Weighted clusters for the SU(4) Heisenberg model on a six-coordinated tetragonal net, J = (1, 0.8)

SU(4) spins, each with four colours, sit on an infinite six-coordinated tetragonal net. Its 3D cell has four sites (A1 to A4), and A2(0,0,−1) is A2 shifted by (0,0,−1) cells. Each cell's twelve bonds form two symmetry classes:
class 1, J₁ = 1: A1–A2, A1–A2(0,0,−1), A1–A3, A1–A3(0,0,1), A2–A4, A2–A4(0,0,1), A3–A4, A3–A4(0,0,−1) (making one-dimensional strands)
class 2, J₂ = 0.8: A1–A2(0,1,0), A1–A3(1,0,0), A2–A4(1,0,0), A3–A4(0,1,0) (making squares)
H = Σ J Pᵢⱼ counts each bond once. Pᵢⱼ swaps two sites' colours. Bound the ground-state energy per site, e.

Bounds are rounded outwards (lower ones down, upper ones up), and a tiny safety margin can shift even round values. Gaps and percentages come from the printed numbers.

Let p₁, p₂ be the means of ⟨P⟩ over each class. Then e = 2p₁ + 0.8 p₂. The contents of Young diagrams with at most four rows show 4p₁ + 2p₂ ≥ −3 on a six-arm star (A1, A2, A3, A2(0,1,0), A2(0,0,−1), A3(1,0,0), A3(0,0,1)) and 8p₁ ≥ −4 on a complete bipartite graph of 2 + 4 sites (A1, A4, A2, A3, A2(0,0,−1), A3(0,0,1)). Multiplying by 0.4 and 0.05 and summing gives e ≥ −1.4000.

Any state bounds e from above. These repeat a unit along the given cell vectors, perhaps with commuting or disjoint gates on top, so that interval arithmetic can evaluate them on the infinite lattice.
optimized unit | repeated by | e ≤
four unentangled spins | (1,0,0) (0,1,0) (0,0,1) | 10⁻⁶
two 8-site clusters | (1,1,−1) (1,−1,−1) (0,1,2) | −0.675 + 10⁻⁶
one 8-site cluster joined by four 2-site gates | (1,0,0) (1,0,−2) (0,1,0) | −0.6756

For Anderson's cluster bound, spread one cell's total couplings, 8 for p₁ and 3.2 for p₂, over the matching terms in a cluster, to make an operator W. Averaged over its symmetry copies, ⟨W⟩ = 4e in the ground state, so e ≥ λ/4 for its lowest eigenvalue λ. The weights can be tuned, and other terms added with weights that cancel over equivalent places, since neither changes that average. These are five of 31 clusters tried with tuned weights, each the best trade-off of bound and simplicity in its size range, except IV, picked as a weaker contrast:
I, a square with one of its 16 neighbours: A1, A2, A4(1,0,0), A3(1,0,0), A1(0,0,1)
II, A1 with its six neighbours: A1, A2(0,1,0), A3(1,0,0), A2, A3, A2(0,0,−1), A3(0,0,1)
III, A1 with its six neighbours and one further site: A1, A2, A3, A2(0,0,−1), A3(0,0,1), A4, A2(0,1,0), A3(1,0,0)
IV, a class-1 square with four of its 14 neighbours: A1, A2, A4, A3, A2(−1,0,0), A2(0,1,0), A3(1,0,0), A3(0,−1,0)
V, A1 with its six neighbours and three further sites: A1, A2, A3, A2(0,0,−1), A3(0,0,1), A4, A2(0,1,0), A3(1,0,0), A1(0,0,1), A1(0,0,−1)

The table has certified lower bounds on e, with the number of free weights in brackets. The gap is from a row's best bound to the best trial state's energy, relative to 1.3756, that state's depth below the infinite-temperature energy 0.7.
cluster | sites | bonds by class | equal weights | tuned weights | added pair terms | added three-site terms | gap | seconds
I | 5 | 3+2 | −2.3346 | −2.2811 (3) | −2.1334 (5) | −2.1334 (10) | 106% | 0.2
II | 7 | 4+2 | −1.4722 | none free | none free | none free | 58% | 0.1
III | 8 | 8+2 | −1.6729 | −1.4001 (1) | −1.4001 (2) | −1.4001 (6) | 53% | 0.4
IV | 8 | 4+4 | −2.0273 | none free | none free | none free | 98% | 0.1
V | 10 | 12+2 | −1.7912 | −1.3873 (2) | −1.3838 (5) | not run | 51% | 5
On V, tuned weights close 36% of the gap from −1.7912 and added pair terms 0.31%. The 7 sites of II beat the 8 of IV by 0.5551.

Number the sites of V from 1 to 10. Each row's terms share its weight evenly.
for | terms | equal weight | mean in a ground state of that W | tuned weight
p₁ | 1–2, 1–3, 1–4, 1–5 | 8/3 | −0.074 | 6.9
p₁ | 2–6, 3–6, 4–6, 5–6 | 8/3 | −0.550 | 0.8
p₁ | 2–9, 3–10, 4–10, 5–9 | 8/3 | −0.941 | 0.3
p₂ | 1–7, 1–8 | 3.2 | −0.934 | 3.2
Equal weights let p₁ be −0.941 on 2–9 but −0.074 on the equivalent 1–2. Tuning gives these two terms the weights 0.075 and 1.7, and both means become −0.474 in a mixture of the tuned W's lowest states. For the Young diagrams [4,2,2,2], [3,3,2,2], [3,3,3,1], [4,3,2,1], [5,2,2,1], W's lowest levels are −5.5502, −5.5482, −5.4586, −5.4562, −5.4145, and no other sector goes below the least of them. With these rounded weights, interval Cholesky factorization proves W ≥ −5.5502, so e ≥ −1.3876. The table's −1.3873 comes from a separate certificate, with the weights tuned to seven decimals.

That optimum still tells apart operators that the lattice makes equivalent. Added terms equalize the set below, the best of up to four tried, using one of the three further free weights.
added terms | mean beforehand | weight
P on 1–6 | 0.576 | 0.005
P on 2–5, 3–4 | −1.000 | −0.005
The four earlier weights are now 6.882, 0.781, 0.337, 3.2. With this rounding, W ≥ −5.5448, so e ≥ −1.3862, a gain of 0.0014. The table's −1.3838 comes from a separate certificate, with all five free weights tuned to seven decimals.

The best lower bound is the table's entry for V with added pair terms, whose certificate isn't printed. So −1.3838 ≤ e ≤ −0.6756, which is 0.6756 to 1.3838 below the unentangled state's 0.
uncertified mean | optimum of cluster V | best trial state | difference × coefficient in e
p₁ | −0.4615 | −0.4142 | 0.0946
p₂ | −0.5760 | 0.1909 | 0.6135
The last column adds up to 0.7081, which differs from cluster V's gap of 0.7082 owing to rounding.

Retuning cluster III, without added terms, at other values of J₂ gives these bounds, beside its uncertified means:
J₂ | e ≥ | p₁ | p₂
0.2 | −1.1001 | −0.50 | −0.50
0.4 | −1.2001 | −0.50 | −0.50
0.6 | −1.3001 | −0.50 | −0.50
1 | −1.5001 | −0.39 | −0.72
1.2 | −1.7001 | −0.25 | −1.00
1.6 | −2.1001 | −0.25 | −1.00
Used as a trial state at another J₂, the original ground state has energy e + (p₂)(J₂ − 0.8), which can't be below that row's bound. Since e ≤ −0.6756, J₂ = 0.2 gives p₂ ≤ (−1.1001 + 0.6756)/(−0.6) ≤ 0.708.